A ladder of bounds on the lowest ¹A₁, ³B₂ and ³A₁ levels of two electrons on charges 1, 1, 1 and 1/2 (square, R = 2 bohr)

Two electrons move in the continuum around fixed point charges: X(1), X(2), X(3) and X(4) go round a square of side R, where R = 2. In atomic units Ĥ = h₁ + h₂ + 1/r₁₂, with h = −∇²/2 − 1/r_X(1) − 1/r_X(2) − 1/r_X(3) − (1/2)/r_X(4). Energies omit the Coulomb energy among the centres, 2·(1/2)/2 + 2·1/2 + (1/2)/2.828 + 1/2.828 ≈ 2.030. The point group is C2v, with X(1) at (0, 1.41, −0.20), X(2) at (0, 0, 1.21), X(3) at (0, −1.41, −0.20) and X(4) at (0, 0, −1.62). In each of the sectors ¹A₁ (totally symmetric), ³B₂ (transforming like y) and ³A₁, the levels are E₀ ≤ E₁ ≤ …, with each multiplet counted once. Enclose E₀.

Bounds are rounded outwards (lower ones and ρ down, upper ones up). Percentage gaps come from the printed numbers.

The simplest bound unites the centres. With the hydrogen-like g_A = −∇²/2 − 3.5/r_A, h = (2/7)g_X(1) + (2/7)g_X(2) + (2/7)g_X(3) + (1/7)g_X(4), so dropping the repulsion and filling each g's shells gives at least −12.25 for singlets (1s²) and −7.65625 for triplets (1s 2s). The states of h below −0.293 are counted by the eigenvalues above 1 of its Birman–Schwinger kernel. Expanding that in 1540 Sturmians, with a bound on the rest, shows that eigenvalue number 30 is at most 0.961, so there are only 29: 12×a₁ + 7×b₂ + 7×b₁ + 3×a₂. Gaussian orbitals |i⟩ approximate those, and 5×a₁ + 3×b₂ + a₂ + b₁ more allow for correlation. Bounds on their residuals prove h ≥ Σ eᵢ|i⟩⟨i| − 0.293(1 − P), where P projects on all 39. These are the main ones used below, with their radius about the centre of charge, their mean inverse distance from each kind of centre (which shows where they sit) and their e:

orbital | √⟨r²⟩ | ⟨1/r_X(1)⟩ | ⟨1/r_X(2)⟩ | ⟨1/r_X(4)⟩ | e
1a₁ | 1.55 | 0.68 | 0.83 | 0.52 | −1.8514
1b₂ | 1.99 | 0.80 | 0.49 | 0.46 | −1.3869
2a₁ | 2.05 | 0.51 | 0.82 | 0.60 | −1.2680
3a₁ | 2.7 | 0.52 | 0.44 | 0.56 | −0.8330
4a₁ | 3.5 | 0.36 | 0.38 | 0.35 | −0.7858
2b₂ | 3.3 | 0.38 | 0.39 | 0.35 | −0.6892
5a₁ | 3.6 | 0.32 | 0.35 | 0.33 | −0.6179
3b₂ | 4.4 | 0.33 | 0.26 | 0.27 | −0.6066

¹A₁ has 17·18/2 (a₁⊗a₁) + 10·11/2 (b₂⊗b₂) + 8·9/2 (b₁⊗b₁) + 4·5/2 (a₂⊗a₂) = 254 configurations. ³B₂ has 17·10 (a₁⊗b₂) + 8·4 (b₁⊗a₂) = 202 configurations. ³A₁ has 17·16/2 (a₁⊗a₁) + 10·9/2 (b₂⊗b₂) + 8·7/2 (b₁⊗b₁) + 4·3/2 (a₂⊗a₂) = 215 configurations. Without repulsion a configuration has its bare energy, the sum of its e. A state with an electron outside P is only known to lie above −1.8514 − 0.293 = −2.1444, a ceiling on every bound from these orbitals. Bazley's projection restores part of the repulsion: by Cauchy–Schwarz, 1/r₁₂ is at least the operator that is (Q r₁₂ Q)⁻¹ on a set Q of configurations and 0 elsewhere, so that replacement lowers every level.

Alone in Q, a configuration is lifted by 1/⟨r₁₂⟩, which is less than its true ⟨1/r₁₂⟩, while the others stay at their bare energies. The lowest few are:

sector | configuration | bare | ⟨r₁₂⟩ | bare + 1/⟨r₁₂⟩ | ⟨1/r₁₂⟩
¹A₁ | (1a₁)² | −1.8514 − 1.8514 = −3.7028 | 1.991 | −3.20 | 0.650
¹A₁ | 1a₁ 2a₁ | −1.8514 − 1.2680 = −3.1194 | 2.021 | −2.62 | 0.664
¹A₁ | (1b₂)² | −1.3869 − 1.3869 = −2.7738 | 2.519 | −2.38 | 0.571
¹A₁ | 1a₁ 3a₁ | −1.8514 − 0.8330 = −2.6844 | 2.887 | −2.34 | 0.472
³B₂ | 1a₁ 1b₂ | −1.8514 − 1.3869 = −3.2383 | 2.754 | −2.88 | 0.412
³B₂ | 1b₂ 2a₁ | −1.3869 − 1.2680 = −2.6549 | 2.769 | −2.29 | 0.414
³B₂ | 1a₁ 2b₂ | −1.8514 − 0.6892 = −2.5406 | 3.375 | −2.24 | 0.349
³B₂ | 1a₁ 3b₂ | −1.8514 − 0.6066 = −2.4580 | 4.438 | −2.23 | 0.267
³A₁ | 1a₁ 2a₁ | −1.8514 − 1.2680 = −3.1194 | 2.705 | −2.75 | 0.422
³A₁ | 1a₁ 3a₁ | −1.8514 − 0.8330 = −2.6844 | 2.974 | −2.35 | 0.392
³A₁ | 1a₁ 4a₁ | −1.8514 − 0.7858 = −2.6372 | 3.587 | −2.36 | 0.324
³A₁ | 1a₁ 5a₁ | −1.8514 − 0.6179 = −2.4693 | 3.675 | −2.20 | 0.319

With Q made of all configurations of the lowest orbitals (34 s in all), each sector's first two levels are bounded as follows:

orbitals | size of Q in ¹A₁ | E₀ ≥ | E₁ ≥ | size of Q in ³B₂ | E₀ ≥ | E₁ ≥ | size of Q in ³A₁ | E₀ ≥ | E₁ ≥
1 | 1 | −3.2005 | −3.1194 | 0 | −3.2383 | −2.6549 | 0 | −3.1194 | −2.6844
2 | 2 | −3.1911 | −3.1194 | 1 | −2.8753 | −2.6549 | 0 | −3.1194 | −2.6844
3 | 4 | −3.1830 | −2.6844 | 2 | −2.8749 | −2.5406 | 1 | −2.7497 | −2.6844
4 | 5 | −3.1806 | −2.6844 | 2 | −2.8749 | −2.5406 | 1 | −2.7497 | −2.6844
6 | 12 | −3.1694 | −2.6142 | 4 | −2.8657 | −2.5406 | 6 | −2.7419 | −2.4693
9 | 20 | −3.1689 | −2.6089 | 11 | −2.8636 | −2.4580 | 11 | −2.7394 | −2.4302
13 | 34 | −3.1660 | −2.6008 | 21 | −2.8606 | −2.2813 | 21 | −2.7356 | −2.3561
29 | 140 | −3.1621 | −2.5960 | 105 | −2.8576 | −2.2780 | 111 | −2.7324 | −2.3522
34 | 199 | −3.1527 | −2.5907 | 156 | −2.8527 | −2.2728 | 165 | −2.7273 | −2.3484
39 | 254 | −3.1479 | −2.5774 | 202 | −2.8483 | −2.2662 | 215 | −2.7221 | −2.3467

For a normalized ψ of K symmetrized correlated Gaussians, λ = ⟨Ĥ⟩ is an upper bound and r = (Ĥ − λ)ψ is the residual. If λ < ρ ≤ E₁, then (Ĥ − E₀)(Ĥ − ρ) ≥ 0, which gives Temple's E₀ ≥ λ − ‖r‖²/(ρ − λ). Even with half its kinetic energy, h is certified to stay above −2.4. So with T the electrons' kinetic energy and any s > 0, Ĥ + c ≥ (T + s)/2 for c = 4.8 + s/2. Dividing the product by Ĥ + c discounts the residual's short wavelengths, and gives the weighted bound E₀ ≥ λ − μ(ρ + c)/(ρ − λ) for a certified μ ≥ 2⟨r|(T + s)⁻¹|r⟩. Both norms are rounded up far enough to cover the rounding of λ.

¹A₁ has ρ = −2.578, s = 1 and c = 5.3:

K | λ | ‖r‖² | μ | Temple's bound | weighted bound | seconds
4 | −3.099 | 0.663 | 0.0665 | −4.38 | −3.447 | 0.2
8 | −3.121 | 0.458 | 0.0214 | −3.965 | −3.229 | 0.4
16 | −3.1289 | 0.283 | 0.00623 | −3.643 | −3.1597 | 1.0
32 | −3.13110 | 0.129 | 0.00137 | −3.365 | −3.13785 | 2.6
64 | −3.131598 | 0.0671 | 0.000204 | −3.253 | −3.132602 | 8.0
128 | −3.131668 | 0.0237 | 2.60×10⁻⁵ | −3.1745 | −3.131796 | 23
256 | −3.1316764 | 0.0110 | 3.29×10⁻⁶ | −3.1516 | −3.1316926 | 84

In the last row ρ − λ = 0.5536764, so the weighted bound subtracts 3.29×10⁻⁶·2.722/0.5536764 ≤ 0.0000162.

³B₂ has ρ = −2.267, s = 1 and c = 5.3:

K | λ | ‖r‖² | μ | Temple's bound | weighted bound | seconds
4 | −2.822 | 0.554 | 0.0387 | −3.821 | −3.034 | 0.3
8 | −2.8348 | 0.383 | 0.0170 | −3.510 | −2.9257 | 0.7
16 | −2.8409 | 0.250 | 0.00481 | −3.277 | −2.8664 | 1.2
32 | −2.84282 | 0.112 | 0.000831 | −3.038 | −2.84720 | 2.8
64 | −2.843126 | 0.0510 | 0.000117 | −2.9317 | −2.843742 | 6.9
128 | −2.8431673 | 0.0236 | 1.66×10⁻⁵ | −2.8842 | −2.8432547 | 22
256 | −2.8431723 | 0.00963 | 2.22×10⁻⁶ | −2.8599 | −2.8431840 | 92

In the last row ρ − λ = 0.5761723, so the weighted bound subtracts 2.22×10⁻⁶·3.033/0.5761723 ≤ 0.0000117.

³A₁ has ρ = −2.347, s = 1 and c = 5.3:

K | λ | ‖r‖² | μ | Temple's bound | weighted bound | seconds
4 | −2.677 | 0.634 | 0.0699 | −4.60 | −3.303 | 0.2
8 | −2.703 | 0.425 | 0.0252 | −3.90 | −2.913 | 0.4
16 | −2.7131 | 0.285 | 0.00824 | −3.492 | −2.7796 | 0.9
32 | −2.7164 | 0.144 | 0.00199 | −3.107 | −2.7324 | 2.3
64 | −2.71711 | 0.0737 | 0.000311 | −2.917 | −2.71960 | 6.7
128 | −2.717215 | 0.0289 | 4.39×10⁻⁵ | −2.7953 | −2.717566 | 24
256 | −2.7172303 | 0.0123 | 5.45×10⁻⁶ | −2.7505 | −2.7172738 | 85

In the last row ρ − λ = 0.3702303, so the weighted bound subtracts 5.45×10⁻⁶·2.953/0.3702303 ≤ 0.0000435.

Here are the lower bounds together. In brackets is each one's gap to the best upper bound, relative to the ionization energy (the ion's ground energy, from a separate trial function, less this level's upper bound: −1.851 + 3.131 = 1.280 for ¹A₁, −1.851 + 2.843 = 0.992 for ³B₂, −1.851 + 2.717 = 0.866 for ³A₁).

method | ¹A₁ | ³B₂ | ³A₁
united centres | −12.25 (712%) | −7.657 (485%) | −7.657 (570%)
bare | −3.7028 (45%) | −3.2383 (40%) | −3.1194 (46%)
Bazley, one configuration | −3.2005 (5.4%) | −2.8753 (3.2%) | −2.7497 (3.7%)
Bazley, 39 orbitals | −3.1479 (1.3%) | −2.8483 (0.52%) | −2.7221 (0.56%)
Temple | −3.1516 (1.6%) | −2.8599 (1.7%) | −2.7505 (3.8%)
weighted | −3.1316926 (0.0013%) | −2.8431840 (0.0012%) | −2.7172738 (0.0050%)
E₀ ∈ | [−3.1316926, −3.1316764] | [−2.8431840, −2.8431723] | [−2.7172738, −2.7172303]

³B₂ − ¹A₁ is in [0.2884924, 0.2885203], and the first row whose bound on ³B₂ proves that order is "Bazley, one configuration". ³A₁ − ¹A₁ is in [0.4144026, 0.4144623], and the first row whose bound on ³A₁ proves that order is "bare". Adding at most 2.031 for the centres puts ¹A₁ below −1.100, at least 0.100 below separated centres with one 1s electron on a charge 1 and one 1s electron on another charge 1 (−1/2 − 1/2 = −1), which is not the only way to break up. Adding at least 2.030 for the centres puts ³B₂ above −0.814, at least 0.186 above separated centres with one 1s electron on a charge 1 and one 1s electron on another charge 1. The lowest triplet is ³B₂, as the same methods give ³A₁ ≥ −2.7172738, ³B₁ ≥ −2.4612 and ³A₂ ≥ −2.2020. The last trial functions have these means, which are not bounds (Σ runs over the electrons, and equivalent centres are averaged):

state | kinetic energy | r₁₂ | 1/r₁₂ | Σ1/r_X(1) | Σ1/r_X(2) | Σ1/r_X(4)
¹A₁ | 1.073 | 2.42 | 0.504 | 1.346 | 1.495 | 1.046
³B₂ | 1.412 | 2.99 | 0.376 | 1.456 | 1.240 | 0.960
³A₁ | 1.309 | 2.97 | 0.381 | 1.145 | 1.560 | 1.117